Ternary alloy on the square-octagon lattice: how to share the energy among clusters

The infinite square-octagon lattice consists of the integer points (x, y) with exactly one coordinate divisible by 3, with metric R² = x² + y². Each site holds an atom X, Y or Z. An X or Y has the energy −μ, and a pair of them has V, labelled by its symmetry class and species. Z has no energy.

class | R² | example | pairs per site
1 | 1 | (1,0) to (2,0) | 1/2
2 | 2 | (1,0) to (0,1) | 1

Bound the ground-state energy per site, E₀, for (V₁_XX, V₁_YY, V₁_XY, V₂_XX, V₂_YY, V₂_XY, μ_X, μ_Y) = (8, 1, −8, 4, 5, 5, 6, 4), (12, −3, 6, −3, 2, 3, 3, 3) and (10, 8, 8, 1, 5, 5, 13, 13).

With θ and P the fractions of sites and of ordered pairs that hold those species, the energy per site is E = (1/2)V₁_XX P₁_XX + (1/2)V₁_YY P₁_YY + V₁_XY P₁_XY + V₂_XX P₂_XX + V₂_YY P₂_YY + 2V₂_XY P₂_XY − μ_X θ_X − μ_Y θ_Y. If a cluster's energy ε averages to E over its symmetry images, then E₀ ≥ min ε. Equal shares divide each coefficient by the number of such terms in the cluster. Optimized shares, from a linear program, move weight between terms that are congruent under the lattice's symmetries. Consistent marginals also allow differences of congruent products that are not in H, which average to zero too. Every bound is checked exactly on all states. The clusters need not be nested, and a site's letter also stands for its value.

sites | cluster | terms in θ_X, θ_Y, P₁_XX, P₁_YY, P₁_XY, P₂_XX, P₂_YY, P₂_XY | states up to symmetry
4 | a (1,0), b (2,0), c (0,1), d (0,2) | 4, 4, 2, 2, 4, 1, 1, 2 | 45
5 | a (0,−1), b (−1,0), c (1,0), d (2,0), e (0,1) | 5, 5, 1, 1, 2, 4, 4, 8 | 162
8 | a (1,0), b (2,0), c (0,1), d (3,1), e (0,2), f (3,2), g (1,3), k (2,3) | 8, 8, 4, 4, 8, 4, 4, 8 | 873

For (8, 1, −8, 4, 5, 5, 6, 4), take species Y where y ≡ 2 mod 3; species X for 1; otherwise species Z (4-site cell). Its moments (θ_X, θ_Y, P₁_XX, P₁_YY, P₁_XY, P₂_XX, P₂_YY, P₂_XY) are (1/4, 1/4, 0, 0, 1/4, 0, 0, 0), so E₀ ≤ −9/2. The table gives a lowest state of each cluster under equal shares, and its lower bounds. Gaps, in brackets, are relative to the ordering energy (a uniformly random configuration’s energy minus this one’s), −29/18 + 9/2 = 26/9. Consistent marginals gain nothing over optimized shares on these clusters. An entry “same” repeats the bound to its left.

sites | lowest state | equal | optimized
4 | ZXXY | −6 (52%) | −14/3 (5.8%)
5 | ZXXYZ | −36/5 (93%) | −14/3 (5.8%)
8 | ZZXXYYZZ | −9/2 | same

So E₀ = −9/2. On 4 sites equal shares pick ZXXY, which, averaged over the cluster's symmetries, gives ⟨aʸ⟩ = 0 but ⟨bʸ⟩ = 1/2 (aˣ is 1 if a holds X, and otherwise 0), although these are congruent.

For (12, −3, 6, −3, 2, 3, 3, 3), take species X at (0,−1), (−1,0), (1,0), (0,1); species Z at (2,0), (4,0), (0,2), (0,4); otherwise species Y, with periods (6,0), (0,6) (16-site cell). Its moments are (1/4, 1/2, 0, 1/2, 0, 1/4, 1/4, 0), so E₀ ≤ −13/4. Gaps, in brackets, are relative to the ordering energy, −5/18 + 13/4 = 107/36. Consistent marginals gain nothing over optimized shares on these clusters.

sites | lowest state | equal | optimized
4 | XZXZ | −9/2 (42%) | −7/2 (8.4%)
5 | XXXZX | −27/5 (72%) | −7/2 (8.4%)
8 | ZXYXYZYY | −13/4 | same

So E₀ = −13/4. On 4 sites equal shares pick XZXZ, which gives ⟨aˣ⟩ = 1 but ⟨bˣ⟩ = 0.

For (10, 8, 8, 1, 5, 5, 13, 13), take species Y where 3x + y ≡ 0 mod 6; species Z for 2, 4; otherwise species X (8-site cell). Its moments are (1/2, 1/4, 0, 0, 1/4, 1/2, 0, 0), so E₀ ≤ −29/4. Gaps, in brackets, are relative to the ordering energy, −5 + 29/4 = 9/4. Consistent marginals gain nothing over optimized shares on these clusters.

sites | lowest state | equal | optimized
4 | XYXY | −8 (33%) | −29/4
5 | XXZXX | −99/10 (118%) | −29/4
8 | ZXYXXZXY | −29/4 | same

So E₀ = −29/4.

The linear programs for the two largest clusters took 0.07 s on 5 sites and 0.2 s on 8 sites.